Torsional levels of 1,1,2,2-tetrachloro-1-fluoroethane

Let φ be the F–C–C–H dihedral angle of 1,1,2,2-tetrachloro-1-fluoroethane (SMILES FC(Cl)(Cl)C(Cl)Cl). In cm⁻¹, on 2π-periodic functions,

H = −F d²/dφ² + V, F = 0.181, V = 1695 + 117 cos φ + 205 cos 2φ + 1615 cos 3φ + 5 cos 4φ − 42 cos 5φ.

V was fitted to MP2/def2-TZVP energies along a relaxed scan (rms error 30 cm⁻¹), and F to the inverse reduced moment of inertia; the rounded numbers define H. Let E₀ < E₁ < … be the levels whose states are even in φ. Bound the ground level E₀ and the spacings above it, and find what they prove about the shape of 1,1,2,2-tetrachloro-1-fluoroethane. All claims are about this model, not about experiment.

Bounds, including derived ones, the tabulated min U and any figure marked "at least" or "at most", are rounded outwards (lower ones down, upper ones up). Percentages come from the printed numbers.

Between 0° and 180°, V peaks at 0° (3595.0) and 120° (3167.6). The well at 62° has V = 0.070 and V″ = 15565.2, so its harmonic quantum is √(2·0.181·15565.2) = 75.064 and its harmonic ground level 37.602. The well at 180° has V = 215.000 and V″ = 12702.0, so its harmonic quantum is √(2·0.181·12702.0) = 67.809 and its harmonic ground level 248.905.

For any S(φ), Barta's inequality with exp S gives E₀ ≥ min U, where U = V − 0.181(S″ + S′²). A cosine series S makes U a polynomial in cos φ, whose minimum is checked by Sturm's theorem.

S = 66 cos φ − 35.4 cos 2φ gives U ≈ 847.1 + 974.7 cos φ + 573.6 cos 2φ + 769.2 cos 3φ + 458.6 cos 4φ − 42.0 cos 5φ, with the minima 20.1 at 62° and 22.7 at 151°.

S = 14.36 cos φ − 11.9294 cos 2φ − 19.312 cos 3φ gives a U with the minima 37.321 at 60°, 37.320 at 65° and 235 at 180°.

S = 60.9727 cos φ − 41.8007 cos 2φ − 7.2205 cos 3φ − 3.2795 cos 4φ gives a U with the minima 37.377 at 60°, 37.378 at 65° and 37.391 at 157°.

cosines in S | best min U found | distance to the upper bound 37.492691, relative to the zero-point energy 37.4 | time
1 | 0.0 | 100% | 70 ms
2 | 20.1 | 47% | 100 ms
3 | 37.32 | 0.46% | 200 ms
4 | 37.37 | 0.33% | 200 ms
6 | 37.4909 | 0.0048% | 400 ms
8 | 37.492651 | 0.00011% | 900 ms

Excited levels need another argument. Keep cos mφ for m ≤ M. Within the omitted waves H ≥ 0.181m², and only the first 5 of them couple back, so a finite matrix bounds every level from below. That floor passes E₃ only from m ≈ √(248.8/0.181) = 37.1. The upper ends are Ritz values, and the results after this table use M = 90. Rows that would repeat the one above are left out.

M | E₀ | E₃ | time
18 | [−381, 56] | [70, 425] | 20 ms
36 | [−201, 38] | [38, 249] | 40 ms
54 | [37.4910, 37.4929] | [148, 249] | 60 ms
72 | [37.492690, 37.492691] | [248.815207, 248.815208] | 100 ms

In this table Barta's bound with 4 cosines is passed at M = 54. The lowest harmonic level, 37.602, is too high by at least 0.10.

With E₁ in [112.1196, 112.1197], the spacing E₁ − E₀ is 74.626 to 74.628. The same truncation works in the other sector, where the bounds are subtracted before rounding. Among sin mφ, the lowest level is at most 3×10⁻⁸ above E₀. E₀ is about 3130.1 below the lowest peak, at 120°.

Which levels belong to the well at 180°? A Ritz vector's residual, over the certified distance to the neighbouring levels, bounds the error in any probability (Davis–Kahan), here by 2×10⁻⁶. The weights from 120° to 180°, with its symmetric images, are:

level | energy | weight
E₀ | [37.492690, 37.492691] | ≤ 0.001
E₁ | [112.1196, 112.1197] | ≤ 0.001
E₂ | [186.3067, 186.3068] | ≤ 0.001
E₃ | [248.815207, 248.815208] | ≥ 0.999

So E₃ is the first of these levels to lie mostly in that range, and it is below the well's rim, 3167.6. That conformer of 1,1,2,2-tetrachloro-1-fluoroethane is 211.32 to 211.33 cm⁻¹ above the ground level. Against the well at 62°, the minima alone would say 214.93, and the harmonic levels 211.30.

Gaps and ratios use the printed bounds unless stated. Intermediate decimals and uncertified values are each rounded from full precision.